Where Temple's bound loses for ¹Σ⁺, ³Σ⁺ and ³Π in LiH₂³⁺ (line with spacings R and 5R/4, R = 1.25 bohr)

Two electrons move in the continuum around fixed nuclei: H(1), H(2) and Li lie on a line in that order, with spacings R and 5R/4, where R = 1.25. In atomic units Ĥ = h₁ + h₂ + 1/r₁₂, with h = −∇²/2 − 1/r_H(1) − 1/r_H(2) − 3/r_Li. Energies omit the nuclear repulsion, 1/1.25 + 3/1.5625 + 3/2.8125 ≈ 3.787. The point group is C∞v, of whose rotations about the z axis only multiples of 45° are used to sort the states. In each of the sectors ¹Σ⁺ (totally symmetric), ³Σ⁺ and ³Π (transforming like x), the levels are E₀ ≤ E₁ ≤ …, with each multiplet counted once. How is a trial function's residual spread over kinetic energy, and what does weighting it gain?

Bounds are rounded outwards (lower ones and ρ down, upper ones up), and gaps and percentages come from the printed numbers. Gaps, w and w·m are rounded up, and shares of ‖r‖² down.

Certified lower bounds on the levels of h include −5.507 (1σ), −2.867 (2σ), −2.023 (1π), −1.872 (3σ), −1.775 (4σ), −1.353 (2π) and −1.033 (3π). Their sums bound the levels of Ĥ, as the repulsion is positive. Bazley's projection, 1/r₁₂ ≥ (Q r₁₂ Q)⁻¹ with Q spanned by the pairs of 37 orbitals, restores part of it:

sector | some low configurations without repulsion | Bazley's E₀ ≥ | Bazley's E₁ ≥
¹Σ⁺ | (1σ)² −11.014, 1σ 2σ −8.374, 1σ 3σ −7.379 | −9.449 | −7.745
³Σ⁺ | 1σ 2σ −8.374, 1σ 3σ −7.379, 1σ 4σ −7.282 | −7.803 | −6.883
³Π | 1σ 1π −7.530, 1σ 2π −6.860, 1σ 3π −6.540 | −6.894 | −6.430

For a normalized ψ of K symmetrized correlated Gaussians, λ = ⟨Ĥ⟩ is an upper bound and r = (Ĥ − λ)ψ is the residual. If λ < ρ ≤ E₁, then (Ĥ − E₀)(Ĥ − ρ) ≥ 0, which gives Temple's E₀ ≥ λ − ‖r‖²/(ρ − λ). Even with half its kinetic energy, h is certified to stay above −10.9. So with T the electrons' kinetic energy and any s > 0, Ĥ + c ≥ (T + s)/2 for c = 21.8 + s/2. Dividing the product by Ĥ + c discounts the residual's short wavelengths, and gives the weighted bound E₀ ≥ λ − μ(ρ + c)/(ρ − λ) for a certified μ ≥ 2⟨r|(T + s)⁻¹|r⟩. Both norms are rounded up far enough to cover the rounding of λ.

Both norms come from m(t) = ⟨r|exp(−tT)|r⟩, in which kinetic energies above about 1/t are damped: ‖r‖² = m(0), and μ must be at least 2∫exp(−st)m(t)dt over t > 0. That integrand is convex, so trapezoids overestimate it, and any μ ≥ Σ w·m will do. The weight w is exp(−st) times the lengths of the intervals beside t, with 2/s for the unbounded one. Each sector's first table has m for several bases, and that sum for the largest, all rounded up. Its second compares some smaller bases' gaps with their error, estimated by the height δ of their λ above the best one.

¹Σ⁺ has ρ = −7.745, s = 5 and c = 24.3:

t | m, K = 16 | m, K = 64 | m, K = 256 | w | w·m
0 | 7.81 | 1.19 | 0.299 | 2.00×10⁻⁷ | 5.98×10⁻⁸
2×10⁻⁷ | not computed | not computed | 0.0344 | 1.00×10⁻⁶ | 3.44×10⁻⁸
1×10⁻⁶ | not computed | not computed | 0.00439 | 4.80×10⁻⁶ | 2.11×10⁻⁸
5×10⁻⁶ | not computed | 0.125 | 0.000634 | 1.90×10⁻⁵ | 1.21×10⁻⁸
2×10⁻⁵ | not computed | 0.0488 | 0.000214 | 9.50×10⁻⁵ | 2.04×10⁻⁸
0.0001 | 1.54 | 0.0147 | 8.07×10⁻⁵ | 0.000480 | 3.88×10⁻⁸
0.0005 | 0.408 | 0.00379 | 3.20×10⁻⁵ | 0.00190 | 6.08×10⁻⁸
0.002 | 0.132 | 0.00114 | 1.19×10⁻⁵ | 0.00941 | 1.12×10⁻⁷
0.01 | 0.0301 | 0.000260 | 2.61×10⁻⁶ | 0.0457 | 1.20×10⁻⁷
0.05 | 0.00572 | 4.51×10⁻⁵ | 3.16×10⁻⁷ | 0.148 | 4.68×10⁻⁸
0.2 | 0.00111 | 6.09×10⁻⁶ | 3.55×10⁻⁸ | 0.203 | 7.21×10⁻⁹

The sum is at most 5.34×10⁻⁷. With μ = 5.34×10⁻⁷ and λ = −9.30803502 the gap is 5.34×10⁻⁷·16.555/1.56303502 ≤ 0.00000566, against Temple's 0.299/1.56303502 ≤ 0.192. So E₀ ∈ [−9.30804068, −9.30803502].

K | λ | δ | ‖r‖² | μ | Temple gap/δ | weighted gap/δ
4 | −9.251 | 0.0570 | 23.0 | 0.115 | 268 | 22
8 | −9.294 | 0.0140 | 13.2 | 0.0288 | 609 | 22
16 | −9.3054 | 0.00264 | 7.81 | 0.00600 | 1896 | 24
32 | −9.30777 | 0.000265 | 3.07 | 0.000647 | 7413 | 26
64 | −9.308014 | 2.10×10⁻⁵ | 1.19 | 5.77×10⁻⁵ | 36255 | 29

³Σ⁺ has ρ = −6.883, s = 5 and c = 24.3:

t | m, K = 16 | m, K = 64 | m, K = 256 | w | w·m
0 | 6.35 | 1.34 | 0.294 | 1.00×10⁻⁶ | 2.94×10⁻⁷
1×10⁻⁶ | not computed | not computed | 0.0151 | 5.00×10⁻⁶ | 7.55×10⁻⁸
5×10⁻⁶ | not computed | not computed | 0.00355 | 1.90×10⁻⁵ | 6.75×10⁻⁸
2×10⁻⁵ | not computed | 0.169 | 0.00128 | 9.50×10⁻⁵ | 1.22×10⁻⁷
0.0001 | 1.86 | 0.0718 | 0.000399 | 0.000480 | 1.92×10⁻⁷
0.0005 | 0.723 | 0.0185 | 0.000125 | 0.00190 | 2.38×10⁻⁷
0.002 | 0.378 | 0.00596 | 4.87×10⁻⁵ | 0.00941 | 4.59×10⁻⁷
0.01 | 0.113 | 0.00141 | 1.51×10⁻⁵ | 0.0457 | 6.91×10⁻⁷
0.05 | 0.0218 | 0.000261 | 2.63×10⁻⁶ | 0.148 | 3.90×10⁻⁷
0.2 | 0.00435 | 3.59×10⁻⁵ | 3.02×10⁻⁷ | 0.203 | 6.14×10⁻⁸

The sum is at most 2.60×10⁻⁶. With μ = 2.60×10⁻⁶ and λ = −7.7942495 the gap is 2.60×10⁻⁶·17.417/0.9112495 ≤ 0.0000497, against Temple's 0.294/0.9112495 ≤ 0.323. So E₀ ∈ [−7.7942992, −7.7942495].

K | λ | δ | ‖r‖² | μ | Temple gap/δ | weighted gap/δ
2 | −7.555 | 0.239 | 24.5 | 0.374 | 153 | 41
4 | −7.696 | 0.0982 | 17.4 | 0.125 | 218 | 27
8 | −7.759 | 0.0352 | 12.0 | 0.0574 | 389 | 32
32 | −7.7930 | 0.00125 | 2.81 | 0.00279 | 2470 | 43
64 | −7.79413 | 0.000120 | 1.34 | 0.000280 | 12256 | 45

³Π has ρ = −6.43, s = 5 and c = 24.3 (its Gaussians also reach ³Φ, which Bazley's bound puts above −6.114):

t | m, K = 16 | m, K = 64 | m, K = 256 | w | w·m
0 | 5.54 | 0.894 | 0.356 | 1.00×10⁻⁶ | 3.56×10⁻⁷
1×10⁻⁶ | not computed | not computed | 0.0347 | 5.00×10⁻⁶ | 1.74×10⁻⁷
5×10⁻⁶ | not computed | not computed | 0.00924 | 1.90×10⁻⁵ | 1.76×10⁻⁷
2×10⁻⁵ | not computed | 0.0684 | 0.00297 | 9.50×10⁻⁵ | 2.83×10⁻⁷
0.0001 | 1.32 | 0.0225 | 0.00103 | 0.000480 | 4.95×10⁻⁷
0.0005 | 0.321 | 0.00749 | 0.000367 | 0.00190 | 6.98×10⁻⁷
0.002 | 0.120 | 0.00311 | 0.000152 | 0.00941 | 1.44×10⁻⁶
0.01 | 0.0354 | 0.00102 | 5.31×10⁻⁵ | 0.0457 | 2.43×10⁻⁶
0.05 | 0.0101 | 0.000267 | 1.33×10⁻⁵ | 0.148 | 1.97×10⁻⁶
0.2 | 0.00191 | 5.19×10⁻⁵ | 2.30×10⁻⁶ | 0.203 | 4.67×10⁻⁷

The sum is at most 8.49×10⁻⁶. With μ = 8.49×10⁻⁶ and λ = −6.881744 the gap is 8.49×10⁻⁶·17.87/0.451744 ≤ 0.000336, against Temple's 0.356/0.451744 ≤ 0.789. So E₀ ∈ [−6.882080, −6.881744].

K | λ | δ | ‖r‖² | μ | Temple gap/δ | weighted gap/δ
2 | −6.686 | 0.196 | 22.8 | 0.315 | 454 | 112
4 | −6.818 | 0.0637 | 16.4 | 0.0927 | 664 | 67
8 | −6.864 | 0.0177 | 8.48 | 0.0244 | 1104 | 57

At most 2.72 m(t) of ‖r‖² can lie at kinetic energies T < 1/t, so the rest lies higher. That share is shown for the largest basis, using a lower bound on its ‖r‖². The table also gives the factors by which the error and the two norms fall as K grows, and the enclosure's width relative to the ionization energy (the ion's ground energy, from a separate trial function, less this level's upper bound: −5.506 + 9.308 = 3.802 for ¹Σ⁺, −5.506 + 7.794 = 2.288 for ³Σ⁺, −5.506 + 6.881 = 1.375 for ³Π).

sector | share of ‖r‖² | K | δ falls by | μ by | ‖r‖² by | width | seconds for the largest basis
¹Σ⁺ | 1 − 2.72·0.00439/0.297 ≥ 95% at T > 1000000 | 16 → 64 | 126 | 104 | 6.6 | 0.00015% | 48
³Σ⁺ | 1 − 2.72·0.0151/0.293 ≥ 85% at T > 1000000 | 8 → 64 | 293 | 205 | 9.0 | 0.0022% | 47
³Π | 1 − 2.72·0.0347/0.354 ≥ 73% at T > 1000000 | 2 → 8 | 11 | 13 | 2.7 | 0.024% | 76